Five impenetrable particles of unequal masses

Point particles of masses 2, 1, 6, 1 and 6 keep that order in a hard box of length 1. H = −Σ(1/mᵢ)∂ᵢ², and ψ vanishes at every contact, so this is a billiard in a 5-simplex. Bound its ground energy E, in units of π².

Bounds are rounded outwards (lower ones down, upper ones up). Percentages come from the printed bounds.

Equal masses m are free fermions with E = 55/m, and adding mass lowers E, so 55/6 ≤ E ≤ 55.

Let s₀, …, s₅ be the gaps. Their product φ is positive, and its local energy Hφ/φ, whose minimum is a lower bound (Barta), is 1/(s₀s₁) + 2/(s₁s₂) + 1/(3s₂s₃) + 2/(s₃s₄) + 1/(3s₄s₅). Apply AM–GM with the weights (6, 7, 2, 8, 4)/27. The resulting monomial is least at s = (6, 13, 9, 10, 12, 4)/54, so π²E ≥ 8×27³/(4⁴·6⁶·7⁷·8⁸·9⁹·10¹⁰·12²⁰·13¹³·24⁴)^(1/27), or E ≥ 16.80.

Dropping the kinetic energy of every (k + 1)-th particle turns it into a wall that may stand anywhere. A block between walls costs e/length², and by Hölder the blocks together cost at least (Σ∛e)³. Unequal blocks are triangles and tetrahedra, certified by finite elements. Their e and all cube roots are rounded down.

k | frozen particles | blocks' masses and e | cost
1 | 1, 3, 5 | (1) 1; (1) 1 | (1 + 1)³ ≥ 8.000
1 | 2, 4 | (2) 1/2; (6) 1/6; (6) 1/6 | (0.793 + 0.550 + 0.550)³ ≥ 6.783
2 | 1, 4 | (1, 6) 2.475; (6) 1/6 | (1.352 + 0.550)³ ≥ 6.880
2 | 2, 5 | (2) 1/2; (6, 1) 2.475 | (0.793 + 1.352)³ ≥ 9.869
2 | 3 | (2, 1) 3.643; (1, 6) 2.475 | (1.538 + 1.352)³ ≥ 24.13
3 | 1, 5 | (1, 6, 1) 9.806 | (2.140)³ ≥ 9.800
3 | 2 | (2) 1/2; (6, 1, 6) 4.941 | (0.793 + 1.703)³ ≥ 15.55
3 | 3 | (2, 1) 3.643; (1, 6) 2.475 | (1.538 + 1.352)³ ≥ 24.13
3 | 4 | (2, 1, 6) 6.729; (6) 1/6 | (1.887 + 0.550)³ ≥ 14.47

Each particle moves in k of its k + 1 rows, so E ≥ 8.000 + 6.783 ≥ 14.78, E ≥ (6.880 + 9.869 + 24.13)/2 ≥ 20.43 and E ≥ (9.800 + 15.55 + 24.13 + 14.47)/3 ≥ 21.31. From above, try Πsᵃ, with a power a for each gap.

gap | adjacent Σ1/m | a | Σ(1/m)/(2a − 1) | mean s
s₀ | 1/2 | 5/4 | 1/3 | 3.5/23 = 0.152
s₁ | 1/2 + 1 = 3/2 | 7/4 | 3/5 | 4.5/23 = 0.196
s₂ | 1 + 1/6 = 7/6 | 3/2 | 7/12 | 4/23 = 0.174
s₃ | 1/6 + 1 = 7/6 | 3/2 | 7/12 | 4/23 = 0.174
s₄ | 1 + 1/6 = 7/6 | 3/2 | 7/12 | 4/23 = 0.174
s₅ | 1/6 | 1 | 1/6 | 3/23 = 0.130

With Σ(2a + 1) = 23 and the fourth column's sum, Dirichlet's integral gives π²E ≤ 22×21×(57/20)/4. A polynomial factor improves on it:

degree | terms | E ≤ | excess over 24.13 | time
0 | 1 | 33.36 | 38% | 5 ms
1 | 6 | 32.10 | 33% | 4 ms
2 | 21 | 29.75 | 23% | 4 ms
3 | 56 | 29.13 | 21% | 7 ms

So 24.13 ≤ E ≤ 29.13, where the lower bound is the cost of freezing particle 3, since each row is a bound by itself. The last trial state has the mean gaps (0.141, 0.203, 0.185, 0.184, 0.184, 0.103).